Which of P, Q, G, T1 and T2 are needed: three C–H σ bonds and one C–Se σ bond of methaneselenol with its C–Se bond stretched to 4.00 Å

Methaneselenol (CH₄Se, SMILES C[SeH]), with its C–Se bond stretched from 1.96 to 4.00 Å. Bond lengths in Å: C–H3, C–H4, C–H5 1.09. We keep 8 electrons in 8 atom-centred combinations of RHF/def2-SVP orbitals, and freeze the other 36. They are 1 = sp(C→H3), 2 = s(H3), 3 = sp(C→H4), 4 = s(H4), 5 = sp(C→H5), 6 = s(H5), 7 = p(C→Se), 8 = p(Se→C).

H = Σ h_pq E_pq + ½ Σ (pq|rs)(E_pq E_rs − δ_qr E_ps), where E_pq = a_p†a_q + b_p†b_q, and a and b annihilate up and down electrons. Our bounds are for this finite model, defined by these rounded integrals, with h_pq = h_qp, (pq|rs) = (qp|rs) = (rs|pq) and all others zero. Repulsion integrals under 12 were replaced by their mean field. All energies are in millihartree.
h11 = −3560, h22 = −2664, h33 = −3561, h44 = −2665, h55 = −3560, h66 = −2664, h77 = −3344, h88 = −1406, h12 = −386, h13 = −62, h14 = −91, h15 = −60, h16 = −89, h17 = 34, h18 = −1, h23 = −91, h24 = −51, h25 = −89, h26 = −52, h27 = 25, h28 = −8, h34 = −385, h35 = −62, h36 = −91, h37 = 34, h38 = −1, h45 = −91, h46 = −51, h47 = 37, h48 = −8, h56 = −386, h57 = 34, h58 = −1, h67 = 25, h68 = −8, h78 = 42
(11|11) = 804, (11|22) = 502, (11|33) = 633, (11|44) = 372, (11|55) = 633, (11|66) = 372, (11|77) = 577, (11|88) = 146, (22|22) = 806, (22|33) = 373, (22|44) = 265, (22|55) = 372, (22|66) = 263, (22|77) = 361, (22|88) = 127, (33|33) = 803, (33|44) = 502, (33|55) = 633, (33|66) = 373, (33|77) = 577, (33|88) = 147, (44|44) = 806, (44|55) = 372, (44|66) = 265, (44|77) = 361, (44|88) = 128, (55|55) = 804, (55|66) = 502, (55|77) = 577, (55|88) = 146, (66|66) = 806, (66|77) = 361, (66|88) = 127, (77|77) = 586, (77|88) = 164, (88|88) = 407
(12|12) = 16, (13|13) = 60, (15|15) = 60, (17|17) = 59, (34|34) = 16, (35|35) = 60, (37|37) = 59, (56|56) = 16, (57|57) = 59
(11|13) = 23, (11|14) = 22, (11|15) = 23, (11|16) = 23, (11|34) = −20, (11|35) = −40, (11|36) = 21, (11|37) = −22, (11|45) = 21, (11|56) = −20, (11|57) = −22, (11|67) = 12, (11|78) = −18, (22|12) = 30, (22|13) = 21, (22|14) = 14, (22|15) = 20, (22|16) = 14, (22|23) = −22, (22|25) = −23, (22|27) = −26, (22|35) = −29, (22|37) = −20, (22|57) = −20, (33|12) = −20, (33|13) = 24, (33|15) = −41, (33|16) = 21, (33|17) = −22, (33|23) = 22, (33|25) = 21, (33|35) = 24, (33|36) = 22, (33|56) = −20, (33|57) = −22, (33|78) = −18, (44|13) = 21, (44|14) = −22, (44|15) = −29, (44|17) = −20, (44|23) = 14, (44|34) = 30, (44|35) = 21, (44|36) = 14, (44|45) = −22, (44|47) = −25, (44|57) = −20, (55|12) = −20, (55|13) = −40, (55|14) = 21, (55|15) = 23, (55|17) = −22, (55|23) = 21, (55|25) = 23, (55|27) = 12, (55|34) = −20, (55|35) = 23, (55|37) = −22, (55|45) = 22, (55|78) = −18, (66|13) = −29, (66|15) = 20, (66|16) = −23, (66|17) = −20, (66|25) = 14, (66|35) = 21, (66|36) = −22, (66|37) = −20, (66|45) = 14, (66|56) = 30, (66|67) = −26, (77|14) = 14, (77|16) = 14, (77|17) = 15, (77|23) = 14, (77|25) = 14, (77|36) = 14, (77|37) = 16, (77|45) = 14, (77|57) = 15, (77|78) = −14
(13|15) = −20, (13|35) = −19, (13|57) = −23, (15|35) = −20, (15|37) = −23, (17|35) = −23, (17|37) = 20, (17|57) = 20, (37|57) = 20

We want the energy E of the lowest singlet to within 7. In which order should the standard conditions be added, and which make others redundant? The variational 2-RDM (two-electron reduced density matrix) lower bound, or bootstrap, is a semidefinite program. Its unknowns are the one- and two-body moments (expectation values), and it minimizes ⟨H⟩ under conditions that the true state meets. The moments that it finds, the minimizer, need not be those of any state. They can be taken real, and averaged over spin rotations. They obey the sum rules ⟨N⟩ = 8, ⟨E_pq N⟩ = 8⟨E_pq⟩ and ⟨S²⟩ = 0, with ⟨b_p†a_q S₊⟩ = 0 since S₊ = Σ a_p†b_p annihilates a singlet. The usual conditions are ⟨O†O⟩ ≥ 0 for every O that removes two electrons (the P condition), adds two (Q) or moves one (G), and each splits into a singlet and a triplet block by the spin of O. We start with Q alone. We leave aside doublet T2, which is by far the largest block. At each step we try several further conditions, and keep the cheapest that meets the target, or else the cheapest that gains at least nine tenths as much as the best.

For orbital 1, say, α1 = a1†a1, β1 = b1†b1, α1′ = 1 − α1, n1 = E11, m1 = 2 − n1, q1 = n1 − 1, S1 is its spin, and s1 projects on single occupation. A configuration lists the number of electrons in each orbital. The upper bound comes from a trial state, here the lowest singlet eigenvector, at −15428.919. Its main configurations, with their weights rounded down, are 11111111 19.3%, 11112011 8.4%, 20111111 8.4%, 11201111 8.4%, 11021111 5.1%, 02111111 5.1%. Numbers are computed in floating point unless they are called proved. Proved bounds are rounded outwards. Unproved energies and gains can be off by 1 in their last digit, as we round them so that they add up. Working uses the printed numbers, an expectation value given without working uses the unrounded moments, and a 0 may be a small number rounded.

Step 1. Q alone gives −18180.565, which leaves a gap of 2751.646. We show a few of the moments, rounded, in units of 10⁻³. We mostly pick ones that differ a lot from the trial state's, or that a test below depends on.
moment | meaning | trial state | minimizer
q8 | excess electrons in p(Se→C) | 5 | 999
s6 | s(H5) singly occupied | 586 | 1553
q5q6 | excess electrons in sp(C→H5) times excess electrons in s(H5) | −411 | −1696
S7·S8 | spin correlation of p(C→Se) and p(Se→C) | −712 | 0
E31 | an electron from sp(C→H3) to sp(C→H4) | −8 | −368
E53 | an electron from sp(C→H4) to sp(C→H5) | −8 | −368
E65n6 | an electron from sp(C→H5) to s(H5), times electrons in s(H5) | 427 | 1221
Against the trial state, the minimizer changes the terms of H that move no electrons by −1608.08. Among the others, it saves most on moving an electron from sp(C→H3) to sp(C→H4) (−201.41), then an electron from sp(C→H4) to sp(C→H5) (−201.41), then an electron from sp(C→H3) to s(H3) (−188.42).

To find the numbered tests, we scan thousands of simple inequalities at the minimizer, and pick a few that it breaks, favouring short ones with a large estimated gain.

(1) This tests the amplitude for moving an electron from sp(C→H5) to s(H5) with the P operators u = a5b6, v = a6b6 and w = a4b6.
⟨u†u⟩ = ⟨α5β6⟩ = ⟨¼ + ¼ q5 + ¼ q6 + ¼ q5q6 − ⅓ S5·S6⟩ = 250 + ¼(−175) + ¼(−629) + ¼(−1696) − ⅓(−62) ≈ −354, which is already impossible
⟨v†v⟩ = ⟨α6β6⟩ = ⟨½ + ½ q6 − ½ s6⟩ = 500 + ½(−629) − ½(1553) = −591, which is already impossible
⟨w†w⟩ = ⟨α4β6⟩ = ⟨¼ + ¼ q4 + ¼ q6 + ¼ q4q6 − ⅓ S4·S6⟩ = 250 + ¼(−295) + ¼(−629) + ¼(103) − ⅓(−176) ≈ 103
⟨u†v⟩ = ⟨a6†a5β6⟩ = ⟨½ E65n6⟩ = ½(1221) = 610.5
⟨u†w⟩ = ⟨a5†a4β6⟩ = ⟨⅓ E54 + ⅓ E54q6 + ⅙ E64E56⟩ = ⅓(347) + ⅓(738) + ⅙(−245) ≈ 321
⟨v†w⟩ = ⟨a6†a4β6⟩ = ⟨½ E64n6⟩ = ½(−603) = −301.5
For O = 2u − 2v − w, ⟨O†O⟩ = 4(−354) + 4(−591) + 103 − 8(610.5) − 4(321) + 4(−301.5) = −11051, which is impossible. The trial state gives 319.

(2) X = −q5 − q6, or 2 less the electrons in sp(C→H5) and s(H5), takes integer values, so X² ≥ X.
⟨X⟩ = ⟨−q5 − q6⟩ = −(−175) − (−629) = 804
⟨X²⟩ = ⟨2 − s5 − s6 + 2 q5q6⟩ = 2000 − 1173 − 1553 + 2(−1696) = −4118
⟨½X(X − 1)⟩ = ½(−4118) − ½(804) = −2461, which is impossible. The trial state gives 7.4.

Erdahl's T1 condition is ⟨O†O + OO†⟩ ≥ 0 for any sum O of products of three annihilators. The three-body terms cancel. T2 is like T1, but for products of a creator followed by two annihilators. Doublet or quartet limits O to that spin.
A condition's cost is its number of Lagrange multipliers: one for an equation or inequality, and r(r + 1)/2 for each spin block with r rows, which makes 6304 for P, Q and G. Its least eigenvalue is that of its matrix at the current minimizer, in the moments' units, with a row for each distinct product of operators. Its gain is the rise in the bound when we add it and solve again.
condition | cost | least eigenvalue | gain
singlet P | 666 | −2092 | 2128.967
triplet P | 406 | −967 | 1482.127
singlet G | 2080 | −7448 | 2703.961
triplet G | 2080 | −4420 | 2372.287
doublet T1 | 14196 | −2150 | 2647.815
quartet T1 | 1596 | −1000 | 1514.217
quartet T2 | 25200 | −4433 | 2616.148
We keep singlet G, and the gap falls to 47.685.

Step 2.
moment | meaning | trial state | minimizer
S1·S2 | spin correlation of sp(C→H3) and s(H3) | −432 | −493
S3·S4 | spin correlation of sp(C→H4) and s(H4) | −432 | −493
S3·S8 | spin correlation of sp(C→H4) and p(Se→C) | −36 | −59
S5·S6 | spin correlation of sp(C→H5) and s(H5) | −432 | −493
E87 | an electron from p(C→Se) to p(Se→C) | 279 | 292

(3) This tests a diagonal element of T1 on sp(C→H4), s(H4) and p(Se→C), with u = a3a4a8, writing (u,v) for ⟨u†v + vu†⟩.
(u,u) = ⟨α3α4α8 + α3′α4′α8′⟩ = ⟨¼ + ¼ q3q4 + ¼ q3q8 + ¼ q4q8 + ⅓ S3·S4 + ⅓ S3·S8 + ⅓ S4·S8⟩ = 250 + ¼(−349) + ¼(1) + ¼(−6) + ⅓(−493) + ⅓(−59) + ⅓(45) = −7.5, which is impossible. The trial state gives 0.8.

(4) This tests the amplitude for moving two electrons from s(H3) and sp(C→H5) to sp(C→H3) and s(H5) with the T2 operators u = b1†a2b5 and v = b1†a1b6.
(u,u) = ⟨β1′α2β5 + β1α2′β5′⟩ = ⟨¼ − ¼ q1q2 − ¼ q1q5 + ¼ q2q5 + ⅓ S1·S2 − ⅓ S1·S5 − ⅓ S2·S5⟩ = 250 − ¼(−349) − ¼(2) + ¼(−1) + ⅓(−493) − ⅓(34) − ⅓(−24) ≈ 169
(v,v) = ⟨α1β1′β6 + α1′β1β6′⟩ = ⟨½ s1 − ⅔ S1·S6⟩ = ½(637) − ⅔(−24) = 334.5
(u,v) = ⟨a1†b6†b5a2⟩ = ⟨⅓ E12E65 + ⅙ E62E15⟩ = ⅓(974) + ⅙(−424) = 254
For O = 4u − 3v, (O,O) = 16(169) + 9(334.5) − 24(254) = −381.5, which is impossible. The trial state gives 232.

condition | cost | least eigenvalue | gain
singlet P | 666 | −56 | 12.811
triplet P | 406 | −8.8 | 9.493
triplet G | 2080 | −55 | 26.949
doublet T1 | 14196 | −61 | 33.099
quartet T1 | 1596 | −9.8 | 11.734
quartet T2 | 25200 | −54 | 32.984
We keep doublet T1, and the gap falls to 14.586.

Step 3.
moment | meaning | trial state | minimizer
S1·S3 | spin correlation of sp(C→H3) and sp(C→H4) | 13 | 28
S2·S7 | spin correlation of s(H3) and p(C→Se) | −34 | −49
S3·S5 | spin correlation of sp(C→H4) and sp(C→H5) | 13 | 28
E87 | an electron from p(C→Se) to p(Se→C) | 279 | 282
E43² | a pair from sp(C→H4) to s(H4) | 396 | 371

(5) This tests the amplitude for moving an electron from sp(C→H4) to s(H4) with the P operators u = a3b4, v = a4b4 and w = a3b3.
⟨u†u⟩ = ⟨α3β4⟩ = ⟨¼ + ¼ q3 + ¼ q4 + ¼ q3q4 − ⅓ S3·S4⟩ = 250 + ¼(95) + ¼(−102) + ¼(−395) − ⅓(−440) ≈ 296
⟨v†v⟩ = ⟨α4β4⟩ = ⟨½ + ½ q4 − ½ s4⟩ = 500 + ½(−102) − ½(600) = 149
⟨w†w⟩ = ⟨α3β3⟩ = ⟨½ + ½ q3 − ½ s3⟩ = 500 + ½(95) − ½(596) = 249.5
⟨u†v⟩ = ⟨a4†a3β4⟩ = ⟨½ E43n4⟩ = ½(425) = 212.5
⟨u†w⟩ = ⟨b4†b3α3⟩ = ⟨½ E43 − ½ E43m3⟩ = ½(964) − ½(420) = 272
⟨v†w⟩ = ⟨a4†b4†b3a3⟩ = ⟨½ E43²⟩ = ½(371) = 185.5
For O = 4u − 3v − 2w, ⟨O†O⟩ = 16(296) + 9(149) + 4(249.5) − 24(212.5) − 16(272) + 12(185.5) = −151, which is impossible. The trial state gives 48.

(6) This tests the amplitude for moving two electrons from sp(C→H3) and s(H3) to sp(C→H4) and s(H4) with the T1 operators u = a1a2a7, v = a3a4a7 and w = a5a6a7.
(u,u) = ⟨α1α2α7 + α1′α2′α7′⟩ = ⟨¼ + ¼ q1q2 + ¼ q1q7 + ¼ q2q7 + ⅓ S1·S2 + ⅓ S1·S7 + ⅓ S2·S7⟩ = −1.9, which is already impossible
(v,v) = ⟨α3α4α7 + α3′α4′α7′⟩ = ⟨¼ + ¼ q3q4 + ¼ q3q7 + ¼ q4q7 + ⅓ S3·S4 + ⅓ S3·S7 + ⅓ S4·S7⟩ = −1.9, which is already impossible
(w,w) = ⟨α5α6α7 + α5′α6′α7′⟩ = ⟨¼ + ¼ q5q6 + ¼ q5q7 + ¼ q6q7 + ⅓ S5·S6 + ⅓ S5·S7 + ⅓ S6·S7⟩ = −1.9, which is already impossible
(u,v) = ⟨a3†a4†a2a1⟩ = ⟨⅙ E31E42 − ⅙ E41E32⟩ = −0.4
(u,w) = ⟨a5†a6†a2a1⟩ = ⟨⅙ E51E62 − ⅙ E61E52⟩ = −0.4
(v,w) = ⟨a5†a6†a4a3⟩ = ⟨⅙ E53E64 − ⅙ E63E54⟩ = −0.4
For O = u + v + w, (O,O) = −1.9 + (−1.9) + (−1.9) + 2(−0.4) + 2(−0.4) + 2(−0.4) = −8.1, which is impossible. The trial state gives 0.7.

condition | cost | least eigenvalue | gain
singlet P | 666 | −9.2 | 5.673
triplet P | 406 | −1.1 | 0.435
triplet G | 2080 | −20 | 8.594
quartet T1 | 1596 | −3.1 | 1.439
quartet T2 | 25200 | −11 | 2.992
The last addition has cut the gain of triplet P from 9.493 to 0.435. We keep triplet G, and the gap falls to 5.992.

That meets the target. Have later blocks made earlier ones redundant? We try without each, as long as one of P, Q and G stays whole to keep the moments bounded.
without | cost saved | gap
singlet Q | 666 | 8.142
triplet Q | 406 | 5.992
singlet G | 2080 | 45.270
doublet T1 | 14196 | 20.736
triplet G | 2080 | 14.586
We drop triplet Q, the most costly that the target can spare.

without | cost saved | gap
singlet Q | 666 | 8.172
doublet T1 | 14196 | 21.714
The target needs each of these.

T2′ extends T2 by letting each of its two squares add its own single annihilators, on any of the same orbitals, to O.
We are left with singlet Q, singlet G, doublet T1 and triplet G, which cost 19022 and leave 5.992. For comparison, P, Q and G leave 17.703, and all nine blocks leave 4.257. Adding all of T2′ to those, at a cost of 164856, would leave 0.284.

For the conditions that we kept, the Lagrange multipliers write H as a constant plus terms with nonnegative expectation values (a sum-of-squares certificate, too long to print). Rounding them and the trial state, checking in exact arithmetic and rounding the result outwards proves −15434.911 ≤ E ≤ −15428.918.
Evaluating the certificate in the trial state shows where the remaining gap is, rounded so as to add up: 0.414 in singlet Q, 1.586 in singlet G, 3.691 in doublet T1 and 0.301 in triplet G.